Ground-state bootstrap of a chain of quartic oscillators

On the whole of ℝ³, with ħ = 1, H = ½(p_x² + p_y² + p_z²) + V and
  V = (x² + y² + z²) + 0.1(x⁴ + y⁴ + z⁴) + 0.5[(x² − y²)² + (y² − z²)²].
Bound the ground energy E₀ on both sides.

Bounds, including derived ones, are rounded outwards (lower ones down, upper ones up). Widths and growth factors come from the printed numbers, and keep two significant digits.

Expanded, V = 0.6x⁴ − x²y² + 1.1y⁴ − y²z² + 0.6z⁴ + x² + y² + z². The ground state is invariant under z → −z, y → −y, x → −x and (x, z) → (z, x). The partial derivatives of V are
  V_x = 2.4x³ − 2xy² + 2x
  V_y = −2x²y + 4.4y³ − 2yz² + 2y
  V_z = −2y²z + 2.4z³ + 2z
Stationarity, ⟨[H, O]⟩ = 0, gives
  O = xp_x: ⟨p_x²⟩ = 2.4⟨x⁴⟩ − 2⟨x²y²⟩ + 2⟨x²⟩
  O = yp_y: ⟨p_y²⟩ = −2⟨x²y²⟩ + 4.4⟨y⁴⟩ − 2⟨y²z²⟩ + 2⟨y²⟩
So E₀ = ⟨ε⟩, with ε = 1.8x⁴ − 3x²y² + 3.3y⁴ − 3y²z² + 1.8z⁴ + 2x² + 2y² + 2z².

Every state has ⟨O†O⟩ ≥ 0, and the ground state also has ⟨O†[H, O]⟩ ≥ 0, as O cannot lower its energy. For O = ∂_x + W, with a polynomial W, these are ⟨P⟩ ≥ 0 and ⟨N⟩ ≥ 0, where
  P = xV_x + W² − W_x, N = ½V_xx − 2WV_x + 0.5|∇W|², and likewise in the other variables.

From below:
  O = ∂_x + 1.5x: P₁ = 2.4x⁴ − 2x²y² + 4.25x² − 1.5
  O = ∂_y + 1.5y: P₂ = −2x²y² + 4.4y⁴ − 2y²z² + 4.25y² − 1.5
  O = ∂_z + 1.5z: P₃ = −2y²z² + 2.4z⁴ + 4.25z² − 1.5
  ε − 0.5P₁ − 0.5P₂ − 0.5P₃ = 0.6x⁴ − x²y² + 1.1y⁴ − y²z² + 0.6z⁴ − 0.125x² − 0.125y² − 0.125z² + 2.25
This equals 2.12 + vᵀGv, where the positive pivots of G's Gaussian elimination show that it is a sum of squares:
  v = (z², y², x², 1), G = [0.6, −0.5, 0, −0.0625; −0.5, 1.1, −0.5, −0.0625; 0, −0.5, 0.6, −0.0625; −0.0625, −0.0625, −0.0625, 0.13], pivots ≈ 0.60, 0.68, 0.23, 0.013
Hence E₀ ≥ 2.12.

From above:
  O = ∂_x + 2.1x: N₄ = −10.08x⁴ + 8.4x²y² − 4.8x² − y² + 3.205
  O = ∂_y + 2.7y: N₅ = 10.8x²y² − 23.76y⁴ + 10.8y²z² − x² − 4.2y² − z² + 4.645
  O = ∂_z + 2.1z: N₆ = 8.4y²z² − 10.08z⁴ − y² − 4.8z² + 3.205
  −ε − 0.33N₄ − 0.24N₅ − 0.33N₆ = 1.5264x⁴ − 2.364x²y² + 2.4024y⁴ − 2.364y²z² + 1.5264z⁴ − 0.176x² − 0.332y² − 0.176z² − 3.2301
This equals −3.43 + vᵀGv:
  v = (z², y², x², 1), G = [1.5264, −1.182, 0, −0.088; −1.182, 2.4024, −1.182, −0.166; 0, −1.182, 1.5264, −0.088; −0.088, −0.166, −0.088, 0.1999], pivots ≈ 1.5, 1.5, 0.59, 0.030
Hence E₀ ≤ 3.43.

Give weight 1 to x, y and z and weight 2 to each momentum. Both conditions, for all O up to a total weight, and stationarity, for products of two such O, form a semidefinite program in the moments. Its least and greatest ⟨H⟩ bound E₀, and its duals are checked exactly. The width between the bounds is relative to the zero-point energy, E₀ − min V ≈ 2.53.

constraints | free moments | lower | upper | width | seconds
⟨V⟩ with position moments only | 6 | 0 | none | — | 0.02
weight 2, without ⟨O†[H, O]⟩ ≥ 0 | 6 | 2.15 | none | — | 0.04
weight 2 (13 operators) | 6 | 2.15 | 3.40 | 0.49 | 0.05
weight 3 (32 operators) | 14 | 2.5235 | 2.558 | 0.014 | 0.1
weight 4 (71 operators) | 27 | 2.526218 | 2.52671 | 1.9×10⁻⁴ | 0.3
weight 5 (140 operators) | 49 | 2.52624985 | 2.52625086 | 4.0×10⁻⁷ | 0.9
weight 6 (259 operators) | 81 | 2.52624998 | 2.52624999 | 4.0×10⁻⁹ | 4

Trial states give E₀ ≤ 2.5303 (Hartree product) and E₀ ≤ 2.52624999 (24 oscillator states a variable). The bootstrap's upper bound passes the first at weight 4.

With constraints left out at weight 4, each bound's distance from the opposite end of the best interval, [2.52624998, 2.52624999], grows by the factor in brackets:

restriction | lower | upper
no product of two momenta | 2.52607 (×5.6) | 2.52680 (×1.2)
no O above weight 2 mixes variables | 2.502 (×760) | 2.596 (×150)
no O above weight 2 mixes three variables | 2.526216 (×1.1) | 2.52678 (×1.2)
⟨O†O⟩ only to weight 3 | 2.5238 (×77) | 2.5347 (×18)
no O of weight 4 acts on y | 2.5245 (×55) | 2.545 (×41)

The same constraints bound other means. The further columns are uncertified.

mean of | certified at weight 4 | a loose optimum at weight 2, without ⟨O†[H, O]⟩ ≥ 0 | Hartree product state
x² | [0.27568, 0.27595] | 0.34 | 0.27
y² | [0.25452, 0.25503] | 0.34 | 0.25
x²y² | [0.07435, 0.07461] | 0.12 | 0.070
x²z² | [0.07620, 0.07649] | 0.12 | 0.075
x⁴ | [0.21364, 0.21392] | 0.12 | 0.21
p_x² | [0.91555, 0.91590] | 0.73 | 0.92

The covariance of x² and y² is in [0.00397, 0.00445], so they are correlated. The variance of y is at least 0.254, so the dipole sum rule makes its polarizability at least 4 × 0.254² ≥ 0.258. The harmonic approximation min V + ½Σω, with min V ≈ 0 and ω ≈ 1.41, 1.41, 1.41, gives 2.115, which is provably too low.